Building the Kantorovich potential of four electrons on 13 sites of a triangular lattice

A finite lattice model has four electrons, at most one per site. Along two unit vectors at 60°, the sites are A (1,0), B (2,0), C (3,0), D (2,1), E (3,1), F (4,1), G (5,1), H (0,2), J (1,2), K (3,2), L (0,3), M (1,3), P (2,3):

  A B C
     D E F G
  H J   K
   L M P

The softened Coulomb pair energy 200/√(r² + 1) is rounded to w = 141, 100, 89, 71, 63, 55, 53, 45, 43 at squared distances r² = 1, 3, 4, 7, 9, 12, 13, 19, 21. The mean occupations are ρ = A 0.1, B 0.1, C 0.1, D 0.3, E 0.3, F 0.4, G 0.4, H 0.5, J 0.5, K 0.5, L 0.3, M 0.3, P 0.2. A plan is a mixture of configurations (lists of occupied sites) with these means, and V is the least mean repulsion of any plan. No quantum state with these occupations has less.

The pair energies are
    B   C   D   E   F   G   H   J   K   L   M   P
A 141  89 100  71  53  43 100  89  55  71  63  53
B     141 141 100  71  53  89 100  71  71  71  63
C         141 141 100  71  71  89  89  63  71  71
D             141  89  63 100 141 100  89 100  89
E                 141  89  71 100 141  71  89 100
F                     141  53  71 141  55  71  89
G                          43  53 100  45  55  71
H                             141  63 141 100  71
J                                  89 141 141 100
K                                      71 100 141
L                                         141  89
M                                             141

Given any potential u on the sites, call a configuration's repulsion minus its sum of u its net energy. If c is the lowest of the 715 net energies, averaging gives V ≥ c + Σ u_i ρ_i. Start from u = 0. The lowest configuration is AGLP, so V ≥ c = 43 + 71 + 53 + 45 + 71 + 89 = 372.

If every lowest configuration has at most k electrons in a set S, but ρ(S) > k, raising u on S by δ gains δ(ρ(S) − k), until a fuller configuration ties. Each step scans many sets for an S with a large gain. It lists the configurations that are lowest, then one that ties with them soonest and its present net energy.
1. S = DEFJKMP has ρ = 2.5 but gets 1 from AGLP. AGJP has 2 there, at 409, so δ = 37. Now u = (0, 0, 0, 37, 37, 37, 0, 0, 37, 37, 0, 37, 37), c = 335, V ≥ 427.5.
2. S = CDEHJKLMP has ρ = 3 but gets 2 from AGJP, AGLP. CGHP has 3 there, at 398 − 37 = 361, so δ = 26. Now u = (0, 0, 26, 63, 63, 37, 0, 26, 63, 63, 26, 63, 63), c = 283, V ≥ 453.5.
3. S = BCDEHJKL has ρ = 2.6 but gets at most 2 from AGJP, AGLP, CGHP. CHKM has 3 there, at 494 − 26 − 26 − 63 − 63 = 316, so δ = 33. Now u = (0, 33, 59, 96, 96, 37, 0, 59, 96, 96, 59, 63, 63), c = 217, V ≥ 473.3.
4. S = FJ has ρ = 0.9 but gets none from CGHP, CHKM, DGKL. CHJK has 1 there, at 542 − 59 − 59 − 96 − 96 = 232, so δ = 15. Now u = (0, 33, 59, 96, 96, 52, 0, 59, 111, 96, 59, 63, 63), c = 217, V ≥ 486.8.
5. S = DEFJKM has ρ = 2.3 but gets at most 2 from CGHP, CHJK, CHKM, CJKL, DGKL. AFJK has 3 there, at 498 − 52 − 111 − 96 = 239, so δ = 22. Now u = (0, 33, 59, 118, 118, 74, 0, 59, 133, 118, 59, 85, 63), c = 173, V ≥ 493.4.
6. S = BEFGJLMP has ρ = 2.5 but gets at most 2 from AFJK, CHJK, CHKM, CJKL, DGKL. EGJL has 4 there, at 499 − 118 − 133 − 59 = 189, so δ = 16/2 = 8. Now u = (0, 41, 59, 118, 126, 82, 8, 59, 141, 118, 67, 93, 71), c = 157, V ≥ 497.4.
7. S = ABCDEHMP has ρ = 1.9 but gets 1 from AFJK, CJKL, DGKL, EGJL. BFJP has 2 there, at 494 − 41 − 82 − 141 − 71 = 159, so δ = 2. Now u = (2, 43, 61, 120, 128, 82, 8, 61, 141, 118, 67, 95, 73), c = 155, V ≥ 499.2.
8. S = BDEHJK has ρ = 2.2 but gets 2 from AFJK, BFJP, CJKL, DFHM, DFHP, DGKL, EGHM, EGJL, EGJM. AEJK has 3 there, at 545 − 2 − 128 − 141 − 118 = 156, so δ = 1. Now u = (2, 44, 61, 121, 129, 82, 8, 62, 142, 119, 67, 95, 73), c = 153, V ≥ 499.4.

No set is short now, yet the lowest configurations still can't be mixed into ρ. Maximizing over all potentials at once, a linear program, gives u = (12, 51, 51, 116, 119, 72, 3, 74, 142, 118, 79, 99, 77), c = 152 and V ≥ 499.7. Its lowest configurations do yield a plan, which attains that bound:
probability | configuration | repulsion | sum of u
0.2 | DGKL | 63 + 100 + 89 + 100 + 45 + 71 = 468 | 316
0.2 | EGHM | 89 + 71 + 89 + 43 + 55 + 100 = 447 | 295
0.1 | AFJP | 53 + 89 + 53 + 71 + 89 + 100 = 455 | 303
0.1 | BFJP | 71 + 100 + 63 + 71 + 89 + 100 = 494 | 342
0.1 | CJKL | 89 + 89 + 63 + 89 + 141 + 71 = 542 | 390
0.1 | DFHM | 89 + 100 + 100 + 53 + 71 + 100 = 513 | 361
0.1 | EHJK | 71 + 100 + 141 + 141 + 63 + 89 = 605 | 453
0.1 | FHJK | 53 + 71 + 141 + 141 + 63 + 89 = 558 | 406
Hence V = 0.2·468 + 0.2·447 + 0.1·455 + 0.1·494 + 0.1·542 + 0.1·513 + 0.1·605 + 0.1·558 = 499.7, which is 183.11 below the mean field, Σ_{i<j} w_ij ρ_i ρ_j = 682.81. Relative to that 183.11, the gap was 70% initially, 25% after step 2, 7.0% after step 4, 1.3% after step 6 and 0.16% after step 8.